Confining the equilibrium size of ¹Σg⁺ in two electrons on charges 1, 1/2 and 1 (line)

Two electrons move in the continuum around fixed point charges: X(1), X(2) and X(3) lie on a line in that order, with spacing R. In atomic units Ĥ = h₁ + h₂ + 1/r₁₂ + C/R, with h = −∇²/2 − 1/r_X(1) − (1/2)/r_X(2) − 1/r_X(3). Here C/R is the centres' exact repulsion, so C is 2·(1/2)/1 + 1/2 = 1.5. The point group is D∞h, of whose rotations about the z axis only multiples of 45° are used to sort the states. E(R) is the lowest level in ¹Σg⁺ (totally symmetric). Where is its minimum, with the shape held fixed?

Bounds are rounded outwards (lower ones down, upper ones up), and each chord's constant term comes from its rounded slope. Gaps and percentages come from the printed numbers, and the gaps are rounded up.

At each size, h is replaced by certified lower bounds on its levels, and 1/r₁₂ by the smaller (Q r₁₂ Q)⁻¹ on a set Q of orbital pairs. That is Bazley's lower bound on E, and it also gives a ρ below the next level. A normalized ψ of K correlated Gaussians gives the upper bound λ, with residual r = (Ĥ − λ)ψ. For a shift c that makes Ĥ + c positive, (Ĥ − E)(Ĥ − ρ)/(Ĥ + c) ≥ 0. This weighted form of Temple's inequality puts E within the gap μ(ρ + c)/(ρ − λ) of λ, for a certified μ ≥ ⟨r|(Ĥ + c)⁻¹|r⟩, rounded up far enough to cover the rounding of λ. An uncertified scan with a small basis locates the well and guides the choice of sizes. At R = 1.36, where ρ = −0.518 and c = 3.178:

K | λ | weighted gap
8 | −1.0762 | 0.0109·2.66/0.5582 ≤ 0.0520
16 | −1.08022 | 0.00181·2.66/0.56222 ≤ 0.00857
32 | −1.08086 | 0.000251·2.66/0.56286 ≤ 0.00119
64 | −1.0809548 | 1.99×10⁻⁵·2.66/0.5629548 ≤ 0.0000941
128 | −1.08096119 | 1.48×10⁻⁶·2.66/0.56296119 ≤ 0.00000700
256 | −1.080961625 | 1.88×10⁻⁷·2.66/0.562961625 ≤ 0.000000889

The well's lowest upper bound is U = −1.080961625, at R = 1.36. Other sizes, each with its own c, can do with fewer Gaussians where they lie well above that:

R | Bazley | ρ | K | λ | weighted gap | best lower bound L | seconds
0.4 | 0.0533 | 1.119 | 8 | 0.0963 | 0.00831·5.769/1.0227 ≤ 0.0469 | 0.0533 | 5.3
0.9 | −1.0290 | −0.286 | 16 | −1.00384 | 0.00151·3.348/0.71784 ≤ 0.00705 | −1.01089 | 5.6
1.19 | −1.0919 | −0.465 | 64 | −1.0745276 | 2.00×10⁻⁵·2.975/0.6095276 ≤ 0.0000977 | −1.0746253 | 9.1
1.3 | −1.0974 | −0.502 | 128 | −1.08024934 | 1.39×10⁻⁶·2.725/0.57824934 ≤ 0.00000656 | −1.08025590 | 19
1.34 | −1.0972 | −0.513 | 128 | −1.08087463 | 1.65×10⁻⁶·2.688/0.56787463 ≤ 0.00000782 | −1.08088245 | 17
1.354 | −1.0972 | −0.516 | 256 | −1.080950289 | 2.11×10⁻⁷·2.677/0.564950289 ≤ 0.000001000 | −1.080951289 | 53
1.3585 | −1.0968 | −0.516 | 256 | −1.08095992 | 2.21×10⁻⁷·2.68/0.56495992 ≤ 0.00000105 | −1.08096097 | 60
1.36 | −1.0968 | −0.518 | 256 | −1.080961625 | 1.88×10⁻⁷·2.66/0.562961625 ≤ 0.000000889 | −1.080962514 | 52
1.367 | −1.0966 | −0.519 | 256 | −1.080959630 | 1.43×10⁻⁷·2.664/0.561959630 ≤ 0.000000678 | −1.080960308 | 60
1.373 | −1.0967 | −0.521 | 256 | −1.080945219 | 1.76×10⁻⁷·2.667/0.559945219 ≤ 0.000000839 | −1.080946058 | 54
1.39 | −1.0961 | −0.524 | 128 | −1.08084313 | 1.49×10⁻⁶·2.657/0.55684313 ≤ 0.00000711 | −1.08085024 | 16
1.44 | −1.0943 | −0.536 | 64 | −1.0800698 | 2.06×10⁻⁵·2.623/0.5440698 ≤ 0.0000994 | −1.0801692 | 9.4
1.58 | −1.0875 | −0.589 | 64 | −1.075208 | 2.06×10⁻⁵·2.502/0.486208 ≤ 0.000107 | −1.075315 | 8.5
1.95 | −1.0611 | −0.680 | 32 | −1.05495 | 0.000238·2.331/0.37495 ≤ 0.00148 | −1.05643 | 5.6
2.8 | −1.0238 | −0.756 | 8 | −1.0184 | 0.00604·2.289/0.2624 ≤ 0.0527 | −1.0238 | 5.0
4.4 | −1.0056 | −0.736 | 8 | −1.0033 | 0.00163·2.404/0.2673 ≤ 0.0147 | −1.0056 | 4.9
7 | −1.0021 | −0.706 | 8 | −1.00021 | 0.000705·2.56/0.29421 ≤ 0.00614 | −1.0021 | 5.1
11.5 | −1.0013 | −0.674 | 8 | −0.99979 | 0.000657·2.656/0.32579 ≤ 0.00536 | −1.0013 | 4.5
19 | −1.0002 | −0.654 | 8 | −0.99974 | 0.000654·2.728/0.34574 ≤ 0.00517 | −1.0002 | 4.8
31 | −1.0001 | −0.642 | 8 | −0.99973 | 0.000654·2.79/0.35773 ≤ 0.00511 | −1.0001 | 5.3

Scaling lengths by R turns R²Ĥ into a kinetic energy plus R times a fixed potential, so R²E is concave and lies above its chords. Between sizes a and b, R²(E − U) is therefore at least its own chord less |U|(R − a)(b − R). Give each size with L > U the reach w = R√((L − U)/|U|), rounded down. By Cauchy–Schwarz, E stays above U between two sizes whose reaches add up to more than the step between them:

R | L − U | w | w + next w, against the step
0.4 | 1.134261625 | 0.409 | 0.638 > 0.5
0.9 | 0.070071625 | 0.229 | 0.3201 > 0.29
1.19 | 0.006336325 | 0.0911 | 0.1243 > 0.11
1.3 | 0.000705725 | 0.0332 | 0.0446 > 0.04
1.34 | 0.000079175 | 0.0114 | 0.01558 > 0.014
1.354 | 0.000010336 | 0.00418 | 0.00523 > 0.0045
1.3585 | 0.000000655 | 0.00105 | —
1.36 | −0.000000889 | no reach | —
1.367 | 0.000001317 | 0.0015 | 0.00671 > 0.006
1.373 | 0.000015567 | 0.00521 | 0.01931 > 0.017
1.39 | 0.000111385 | 0.0141 | 0.053 > 0.05
1.44 | 0.000792425 | 0.0389 | 0.1529 > 0.14
1.58 | 0.005646625 | 0.114 | 0.407 > 0.37
1.95 | 0.024531625 | 0.293 | 0.936 > 0.85
2.8 | 0.057161625 | 0.643 | 1.803 > 1.6
4.4 | 0.075361625 | 1.16 | 3.05 > 2.6
7 | 0.078861625 | 1.89 | 5.01 > 4.5
11.5 | 0.079661625 | 3.12 | 8.31 > 7.5
19 | 0.080761625 | 5.19 | 13.66 > 12
31 | 0.080861625 | 8.47 | —

For small R, uniting the centres and dropping the electrons' repulsion (1s², charge 5/2) gives E ≥ −6.25 + 1.5/R, which is at least 1.25 up to R = 0.2. Its reach there is 0.293, and 0.702 > 0.2 joins it to R = 0.4. For large R, the lowest level of h is above −0.5323 at R = 31 and never falls on stretching (Lieb and Simon), so from there on E ≥ −1.0646 > U. Over all R, then, E is lowest between R = 1.3585 and 1.367 (±0.31%). The chords there, rounded down to R²E ≥ 1.999726636 − 2.940496252R and 2.008838120 − 2.947195872R, keep E above −1.08096252 and −1.08096858, so that minimum is in [−1.08096858, −1.080961625]. The minimum is between 0.080961625 and 0.08096858 below separated centres with one 1s electron on a charge 1 and one 1s electron on another charge 1 (−1/2 − 1/2 = −1), a depth known to ±0.0043%. Other ways of breaking up, or of changing shape, may lie lower. Bazley's bounds alone first exceed U at R = 0.9 and 1.95, going outwards.